Partition function of an Ising antiferromagnet on a small-world ring

Spins σ = ±1 on sites a to n have H = −ΣJσσ′ over 21 bonds.
J = −1: ab, ad, an, bc, be, bf, cd, ce, de, dh, ef, fg, gh, gk, hi, ij, im, jk, kl, lm, mn
Bound ln Z at kT = 2.

Bounds are rounded outwards (lower ones down, upper ones up), and the gaps between them come from the printed numbers.

As a trial state, keep only the tree ab, ad, an, be, cd, dh, fg, gh, gk, ij, im, lm, mn. Correlations multiply along it, with t = tanh(1/2) = 0.4621, so the other bonds' J⟨σσ⟩ are: bc via ad, t³; bf via adhg, t⁵; ce via dab, −t⁴; de via ab, t³; ef via badhg, −t⁶; hi via danm, t⁵; jk via imnadhg, −t⁸; kl via ghdanm, t⁷. Gibbs–Bogoliubov adds (2t³ − t⁴ + 2t⁵ − t⁶ + t⁷ − t⁸)/T to 14 ln 2 + 13 ln cosh(1/2), so ln Z ≥ 11.358. Retuning the tree's correlations gives 11.405, with ad moving most, to −0.67.

If a random tree contains each bond with probability ρ, then H is the mean of tree models with couplings J/ρ, and convexity bounds ln Z from above. With the two trees
ab, an, bc, bf, cd, de, fg, hi, ij, jk, kl, lm, mn
ad, be, ce, de, dh, ef, gh, gk, ij, im, jk, kl, mn
equally likely, ln Z ≤ 14 ln 2 + 8 ln cosh(1) + 5 ln cosh(1/2) ≤ 13.775. Over all 20,638 spanning trees, ρ is the effective resistance: it runs from about 0.42 on be to about 0.77 on an. The unrounded values give 13.621.

Any n sites can hold Σρ ≤ n − 1, and within that limit the best ρ evens out |J|/ρ. Taking the densest part each time, and then contracting it, gives the bonds among a, b, c, d, e, f, with Σ|J| = 9 for five tree bonds; then the rest, with Σ|J| = 12 for eight tree bonds. So ln Z ≤ 14 ln 2 + 5 ln cosh(9/10) + 8 ln cosh(3/4) ≤ 13.570, whatever the signs.

Splitting Z by the relative signs of some spins merges them into one, which feels the sum of their fields. Each line bounds one branch's ln Z with its own best ρ, after any constant ΣJσσ′/T among the merged spins.
c = e: field −2b − 2d − f; −1/2 + 13 ln 2 + 4 ln cosh(1) + 8 ln cosh(3/4) ≤ 12.313
c = −e: field f; 1/2 + 13 ln 2 + 11 ln cosh(15/22) + ln cosh(1/2) ≤ 12.012
c = e = b: field −a − 2d − 2f; −3/2 + 12 ln 2 + 3 ln cosh(1) + 8 ln cosh(3/4) ≤ 10.186
c = e = −b: field a − 2d; 1/2 + 12 ln 2 + 2 ln cosh(1) + 8 ln cosh(11/16) + ln cosh(1/2) ≤ 11.564
c = −e = b: field −a; 1/2 + 12 ln 2 + 9 ln cosh(2/3) + 2 ln cosh(1/2) ≤ 10.926
c = −e = −b: field a + 2f; 1/2 + 12 ln 2 + ln cosh(1) + 10 ln cosh(7/10) ≤ 11.525
c = e = b = d: field −2a − 2f − h; −5/2 + 11 ln 2 + 2 ln cosh(1) + 8 ln cosh(3/4) ≤ 8.0584
c = e = b = −d: field −2f + h; −1/2 + 11 ln 2 + ln cosh(1) + 2 ln cosh(3/4) + 5 ln cosh(7/10) + 2 ln cosh(1/2) ≤ 9.4516
c = e = −b = d: field −h; −1/2 + 11 ln 2 + 6 ln cosh(2/3) + 4 ln cosh(1/2) ≤ 8.8500
c = e = −b = −d: field 2a + h; 3/2 + 11 ln 2 + ln cosh(1) + 8 ln cosh(11/16) + ln cosh(1/2) ≤ 11.4367
c = −e = b = d: field −2a − h; 1/2 + 11 ln 2 + ln cosh(1) + 8 ln cosh(11/16) + ln cosh(1/2) ≤ 10.4367
c = −e = b = −d: field h; 1/2 + 11 ln 2 + 6 ln cosh(2/3) + 4 ln cosh(1/2) ≤ 9.8500
c = −e = −b = d: field 2f − h; 1/2 + 11 ln 2 + ln cosh(1) + 2 ln cosh(3/4) + 5 ln cosh(7/10) + 2 ln cosh(1/2) ≤ 10.4516
c = −e = −b = −d: field 2a + 2f + h; 1/2 + 11 ln 2 + 2 ln cosh(1) + 8 ln cosh(3/4) ≤ 11.0584
The table sums Z over these branches and those of further splits, giving each its own retuned tree for the lower bound. The spins are picked greedily for the upper bound, in an untimed search. Gaps are relative to ln Z − 14 ln 2, which by enumeration is 2.306.
spins merged | ln Z ≥ | ln Z ≤ | gap | time
ce | 11.574 | 12.867 | 56% | 0.1 s
ceb | 11.633 | 12.573 | 41% | 0.2 s
cebd | 11.696 | 12.494 | 35% | 0.4 s
cebdg | 11.771 | 12.389 | 27% | 0.6 s
cebdgl | 11.862 | 12.368 | 22% | 1 s
cebdgln | 11.940 | 12.211 | 12% | 1 s
cebdglni | 11.983 | 12.183 | 8.7% | 2 s

Of three rings of 3 bonds, all are frustrated; of four rings of 4 bonds, none is frustrated. Enumeration gives the levels −15 (×8), −13 (×24), −11 (×112), −9 (×424), … and ln Z = 12.010. Bethe's choice ρ = 1 gives 12.226, which the bounds already show to be too high. At other temperatures, without branching, ln Z is bounded as follows.
T | tree ≥ | exact | reweighted ≤
8 | 9.80 | 9.86 | 9.97
4 | 10.11 | 10.32 | 10.75
1 | 17.19 | 17.69 | 22.22
1/2 | 32.08 | 32.14 | 42.72